Partition function of an Ising spin glass on a wheel of 7 spokes

Spins σ = ±1 on sites a to h have H = −ΣJσσ′ over 14 bonds.
J = 1: ad, ae, ag, gh
J = −1: ab, ac, af, ah, bc, bh, cd, de, ef, fg
Bound ln Z at kT = 2.

Bounds are rounded outwards (lower ones down, upper ones up), and the gaps between them come from the printed numbers.

As a trial state, keep only the tree ac, af, bh, cd, ef, fg, gh. Correlations multiply along it, with t = tanh(1/2) = 0.4621, so the other bonds' J⟨σσ⟩ are: ab via fgh, t⁴; ad via c, t²; ae via f, t²; ag via f, t²; ah via fg, −t³; bc via hgfa, −t⁵; de via caf, −t⁴. Gibbs–Bogoliubov adds (3t² − t³ − t⁵)/T to 8 ln 2 + 7 ln cosh(1/2), so ln Z ≥ 6.646. Retuning the tree's correlations gives 6.757, with af moving most, to −0.75.

If a random tree contains each bond with probability ρ, then H is the mean of tree models with couplings J/ρ, and convexity bounds ln Z from above. With the two trees
ab, ag, ah, bc, cd, de, ef
ac, ad, ae, af, bh, fg, gh
equally likely, ln Z ≤ 8 ln 2 + 7 ln cosh(1) ≤ 8.582. Over all 841 spanning trees, ρ is the effective resistance: 13/29 on ab, ac, ad, ae, af, ag, ah; 16/29 on bc, bh, cd, de, ef, fg, gh. That gives 8.598.

Any n sites can hold Σρ ≤ n − 1, and within that limit the best ρ evens out |J|/ρ. The densest part is the whole graph, with Σ|J| = 14 for seven tree bonds. So ln Z ≤ 8 ln 2 + 7 ln cosh(1) ≤ 8.582, whatever the signs.

Splitting Z by the relative signs of some spins merges them into one, which feels the sum of their fields. Each line bounds one branch's ln Z with its own best ρ, after any constant ΣJσσ′/T among the merged spins.
a = b: field −2c + d + e − f + g − 2h; −1/2 + 7 ln 2 + 6 ln cosh(13/12) ≤ 7.344
a = −b: field d + e − f + g; 1/2 + 7 ln 2 + 4 ln cosh(7/8) + 2 ln cosh(1/2) ≤ 6.961
a = b = e: field −2c − 2f + g − 2h; 6 ln 2 + 3 ln cosh(7/6) + ln cosh(1) + ln cosh(1/2) ≤ 6.4110
a = b = −e: field −2c + 2d + g − 2h; −1 + 6 ln 2 + 2 ln cosh(5/4) + 2 ln cosh(1) + ln cosh(1/2) ≤ 5.4181
a = −b = e: field −2f + g; 1 + 6 ln 2 + 2 ln cosh(1) + 2 ln cosh(1/2) ≤ 6.2667
a = −b = −e: field 2d + g; 6 ln 2 + ln cosh(1) + 4 ln cosh(1/2) ≤ 5.0732
a = b = e = g: field −2c − 3f − h; 1/2 + 5 ln 2 + ln cosh(3/2) + ln cosh(1) + 2 ln cosh(1/2) ≤ 5.496
a = b = e = −g: field −2c − f − 3h; −1/2 + 5 ln 2 + ln cosh(3/2) + ln cosh(1) + 2 ln cosh(1/2) ≤ 4.496
a = b = −e = g: field −2c + 2d − f − h; −1/2 + 5 ln 2 + 2 ln cosh(5/4) + 2 ln cosh(1/2) ≤ 4.478
a = b = −e = −g: field −2c + 2d + f − 3h; −3/2 + 5 ln 2 + ln cosh(3/2) + 2 ln cosh(5/4) + ln cosh(1/2) ≤ 4.213
a = −b = e = g: field −3f + h; 3/2 + 5 ln 2 + ln cosh(3/2) + 2 ln cosh(1/2) ≤ 6.062
a = −b = e = −g: field −f − h; 1/2 + 5 ln 2 + 3 ln cosh(1/2) ≤ 4.327
a = −b = −e = g: field 2d − f + h; 1/2 + 5 ln 2 + ln cosh(1) + 3 ln cosh(1/2) ≤ 4.760
a = −b = −e = −g: field 2d + f − h; −1/2 + 5 ln 2 + ln cosh(1) + 3 ln cosh(1/2) ≤ 3.760
The table sums Z over these branches and those of further splits, giving each its own retuned tree for the lower bound. The spins are picked greedily for the upper bound, in an untimed search. Gaps are relative to ln Z − 8 ln 2, which by enumeration is 1.499.
spins merged | ln Z ≥ | ln Z ≤ | gap | time
ab | 6.886 | 7.864 | 65% | 0.07 s
abe | 7.011 | 7.327 | 21% | 0.07 s
abeg | 7.042 | 7.051 | 0.60% | 0.05 s
abegc | 7.043 | 7.044 | 0.067% | 0.02 s

Of seven rings of 3 bonds, abc, abh, ade and agh are frustrated; of seven rings of 4 bonds, abcd, acde, adef and afgh are frustrated. Enumeration gives the levels −8 (×6), −6 (×20), −4 (×30), −2 (×42), … and ln Z = 7.044. Bethe's choice ρ = 1 gives 7.227, which the bounds already show to be too high. At other temperatures, without branching, ln Z is bounded as follows.
T | tree ≥ | exact | reweighted ≤
8 | 5.60 | 5.65 | 5.77
4 | 5.81 | 5.96 | 6.39
1 | 9.90 | 10.24 | 14.83
1/2 | 17.45 | 17.85 | 28.70